Do 6gσ and 6hσ cross in AlH¹³⁺?

An electron in ℝ³ has H = −½Δ − 13/r_A − 1/r_B in atomic units, with A and B fixed R apart. In ξ = (r_A+r_B)/R and η = (r_B−r_A)/R, the level 6gσ has axial angular momentum m = 0, one node in ξ and 4 nodes in η, and 6hσ has m = 0, no node in ξ and 5 nodes in η (the names are those of the united atom). Are their energies E(R) ever equal?

Bounds are rounded outwards (lower ones down, upper ones up). The column "apart by at least" and the percentage come from the printed bounds.

6gσ starts from charge 14's 6g as −49/18 − 0.03404R². 2sσ, 3pσ, 4dσ, 5fσ and 6gσ never cross, so at large R they end at −169/8 (n = 2 on A), −169/18 (n = 3 on A), −169/32 (n = 4 on A), −169/50 (n = 5 on A) and −169/72 (n = 6 on A), 6gσ with parabolic numbers n₁ = 1, n₂ = 4. There it is about −169/72 − 1/R − 27/(13R²).
6hσ starts from charge 14's 6h as −49/18 − 0.01833R². The levels 1sσ, 2pσ, … differ only in η nodes and never cross. At large R the first 5 go to A's n = 1 to 5, so 6hσ ends at −169/72 on A, with n = 6 and parabolic numbers n₁ = 0, n₂ = 5. There it is about −169/72 − 1/R − 45/(13R²).
These series put 6gσ lower at small R and 6hσ lower at large R.

With E = −2p²/R², 2r_Ar_B(H−E) is the sum of X = −∂(ξ²−1)∂ + p²(ξ²−1) − 14Rξ on ξ > 1 and Y = −∂(1−η²)∂ + p²(1−η²) − 12Rη on |η| < 1. 6gσ pairs X's second eigenvalue α with Y's fifth β, and 6hσ the lowest with the sixth. As α + β grows with p and vanishes at the level, a level is above a trial energy exactly when its α + β > 0 there. On Laguerre and Legendre series, X and Y are diagonal plus a sum of squares. Dropping the squares beyond a cut gives exact floors under α and β, and zeroing the coefficients beyond it gives ceilings.
At R = 2 and p = 2.4, 6gσ has α ≤ −27.1 and β ≤ 26.8, so α + β ≤ −0.3; 6hσ has α ≥ −34.8 and β ≥ 35.3, so α + β ≥ 0.5. So 6gσ < −2(2.4/2)² < 6hσ.
At R = 3 and p = 3.65, 6gσ has α ≥ −33.9 and β ≥ 34.8, so α + β ≥ 0.9; 6hσ has α ≤ −42.5 and β ≤ 42.1, so α + β ≤ −0.4. So 6hσ < −2(3.65/3)² < 6gσ.
Hence they cross between 2 and 3. At 3, cuts at N Laguerre and L Legendre terms give:
N | L | 6hσ | 6gσ | apart by at least | time
3 | 7 | [−5.47, −2.40] | [−4.03, −2.50] | overlap | 6 ms
3 | 9 | [−3.32, −2.93] | [−3.11, −2.76] | overlap | 7 ms
4 | 11 | [−3.050, −3.030] | [−2.875, −2.860] | 0.155 | 7 ms
5 | 13 | [−3.034, −3.033] | [−2.865, −2.864] | 0.168 | 7 ms

Bisecting [2, 3], with cuts that enclose each level to 1/30 of their difference before rounding:
R | 6gσ | 6hσ | lower | N, L (each the larger of the two levels')
2.5 | [−2.933, −2.932] | [−2.907, −2.906] | 6gσ | 5, 12
2.8 | [−2.897, −2.894] | [−2.982, −2.979] | 6hσ | 5, 12
2.6 | [−2.9218, −2.9215] | [−2.9295, −2.9294] | 6hσ | 5, 13
2.55 | [−2.9274, −2.9271] | [−2.9180, −2.9176] | 6gσ | 5, 12
2.58 | [−2.92392, −2.92391] | [−2.92469, −2.92466] | 6hσ | 6, 14
2.56 | [−2.9263, −2.9260] | [−2.9201, −2.9199] | 6gσ | 5, 13
2.57 | [−2.9251, −2.9250] | [−2.9224, −2.9223] | 6gσ | 6, 13
2.575 | [−2.92448, −2.92447] | [−2.92352, −2.92348] | 6gσ | 6, 13
A crossing lies in [2.575, 2.58], a range of 0.19%. The product RE falls as R grows, by the virial theorem, so the energy there is between 2.58×(−2.924)/2.575 ≥ −2.930 and 2.575×(−2.9244)/2.58 ≤ −2.918, using long cuts for 6gσ's floor at 2.58 and its ceiling at 2.575.

There, uncertified, 6gσ has kinetic energy 2.64, ⟨ξ⟩ = 1.61 and ⟨η⟩ = −0.40 in its eigenfunctions of X and Y, and 6hσ has 3.53, 1.64 and −0.29, so the slopes differ by 0.89/2.58 ≈ 0.34. Both have m = 0, yet the non-crossing rule fails, because α is a further conserved quantity: about −31.2 for 6gσ and −38.9 for 6hσ.

Since RE falls, on a stretch [x, y] the difference 6gσ − 6hσ is at least (y × 6gσ's floor at y − x × 6hσ's ceiling at x)/y:
on [5.2, 6], (5.2×3.01 − 6×2.58)/6 ≥ 0.0286;
on [4.64, 5.2], (4.64×3.13 − 5.2×2.62)/5.2 ≥ 0.172;
on [3.89, 4.64], (3.89×3.18 − 4.64×2.66)/4.64 ≥ 0.00599;
on [3.47, 3.89], (3.47×3.14 − 3.89×2.74)/3.89 ≥ 0.0609;
on [3.22, 3.47], (3.22×3.08 − 3.47×2.8)/3.47 ≥ 0.0580;
on [3.05, 3.22], (3.05×3.04 − 3.22×2.83)/3.22 ≥ 0.0495;
on [3, 3.05], (3×3.03 − 3.05×2.86)/3.05 ≥ 0.120.
That excludes a crossing from 3 to 6.